One- and two-photon Jaynes–Cummings model: bounds on ⟨σz⟩

A doublet (σz = ±1, σ₊ = σ₋† = |↑⟩⟨↓|) couples to an untruncated oscillator a. In units of a's quantum,
H = a†a + 0.25σz + 0.4(a²σ₊ + a†²σ₋) + 0.6(aσ₊ + a†σ₋).
Enclose ⟨σz⟩ in the lowest of the states that H connects to |1,↓⟩ (one quantum).

Bounds are rounded outwards (lower ones down, upper ones up), and pivots are rounded down. Widths come from the printed numbers.

a²σ₊ annihilates |1,↓⟩, and aσ₊ and a†²σ₋ alternately generate |1,↓⟩, |0,↑⟩, |2,↓⟩, |1,↑⟩, |3,↓⟩, …. In this chain d(n) = ⟨n|H|n⟩ and β(n) = ⟨n−1|H|n⟩², counting sites from 0.
|j+1,↓⟩: d(2j) = (j+1) − 0.25 = j + 0.75, β(2j) = 0.16j(j+1).
|j,↑⟩: d(2j+1) = j + 0.25, β(2j+1) = 0.36(j+1).
Thus d = 0.75, 0.25, 1.75, 1.25, 2.75, 2.25, 3.75, 3.25, … and β = 0, 0.36, 0.32, 0.72, 0.96, 1.08, 1.92, 1.44, ….

The lowest state is a trial state for H + εσz, whose lowest level therefore obeys E(ε) ≤ E(0) + ε⟨σz⟩. So E(0) is needed from above, and E(±ε) from below. The state ψ = (57, −100, 39, −28, 11, −5, 2) has Σψ² = 15704 and Σdψ² = 2436.75 + 2500 + 2661.75 + 980 + 332.75 + 56.25 + 15 = 8982.5, and the links subtract 2(5700√0.36 + 3900√0.32 + 1092√0.72 + 308√0.96 + 55√1.08 + 10√1.92) ≥ 13851.1, so ⟨H⟩ ≤ (8982.5 − 13851.1)/15704 ≤ −0.31. Its own value of σz, (−3249 + 10000 − 1521 + 784 − 121 + 25 − 4)/15704 ≈ 0.377, is no bound.

For ε = 0.05, d(2j) = j + 0.7 and d(2j+1) = j + 0.3. For any weight q > 0, a link can lower the energy by at most qψ(n)² + (β/q)ψ(n−1)², by a completed square. So H ≥ diag R, with R(n) = d(n) − q(n) − β(n+1)/q(n+1) and q(0) = 0. The weights q(2j) = 0.8(j+1) and q(2j+1) = 0.64(j+1) give, for n ≥ 1,
R(2j) = j + 0.7 − 0.8(j+1) − 0.5625 = 0.2j − 0.6625,
R(2j+1) = j + 0.3 − 0.64(j+1) − 0.2(j+1) = 0.16j − 0.54.
Beyond site 6, R(n) ≥ R(7) = −0.06 ≥ x = −0.2925, so there the pivots of H − x, eliminated inwards by p(n) = d(n) − x − β(n+1)/p(n+1), are at least q(n). From q(7) = 2.56, rounding down:
p(6): 3.9925 − 1.44/2.56 → 3.43
p(5): 2.5925 − 1.92/3.43 → 2.0327
p(4): 2.9925 − 1.08/2.0327 → 2.4611
p(3): 1.5925 − 0.96/2.4611 → 1.2024
p(2): 1.9925 − 0.72/1.2024 → 1.3936
p(1): 0.5925 − 0.32/1.3936 → 0.3628
p(0): 0.9925 − 0.36/0.3628 → 0.0002
All are positive, so E(0.05) ≥ −0.2925.

For ε = −0.05, d(2j) = j + 0.8 and d(2j+1) = j + 0.2. The same q gives R(2j) = 0.2j − 0.5625 and R(2j+1) = 0.16j − 0.64. Beyond site 6, R(n) ≥ R(7) = −0.16 ≥ x = −0.3305, and from q(7) = 2.56:
p(6): 4.1305 − 1.44/2.56 → 3.568
p(5): 2.5305 − 1.92/3.568 → 1.9923
p(4): 3.1305 − 1.08/1.9923 → 2.5884
p(3): 1.5305 − 0.96/2.5884 → 1.1596
p(2): 2.1305 − 0.72/1.1596 → 1.5095
p(1): 0.5305 − 0.32/1.5095 → 0.3185
p(0): 1.1305 − 0.36/0.3185 → 0.0002
So E(−0.05) ≥ −0.3305.

Hence ⟨σz⟩ ≥ (−0.2925 + 0.31)/0.05 = 0.35 and ⟨σz⟩ ≤ (−0.31 + 0.3305)/0.05 = 0.41. With more digits in the energies:
last site kept | ε | lower | upper | width/range of σz
3 | ±0.1 | −0.17 | 0.74 | 0.46
3 | ±0.01 | −1.10 | 1.88 | 1.5
3 | ±0.001 | −14.5 | 15.3 | 15
6 | ±0.1 | 0.330 | 0.428 | 0.049
6 | ±0.01 | 0.361 | 0.401 | 0.020
6 | ±0.001 | 0.23 | 0.53 | 0.15
13 | ±0.1 | 0.331 | 0.427 | 0.048
13 | ±0.01 | 0.3764 | 0.3859 | 0.0048
13 | ±0.001 | 0.38067 | 0.38162 | 4.8e-4

The curvature −E″(0) ≈ 0.94 adds about 0.94|ε| to the width at small ε, while errors in the energies are divided by |ε|. From the row with last site 13 and ε = ±0.001, 0.38067 ≤ ⟨σz⟩ ≤ 0.38162.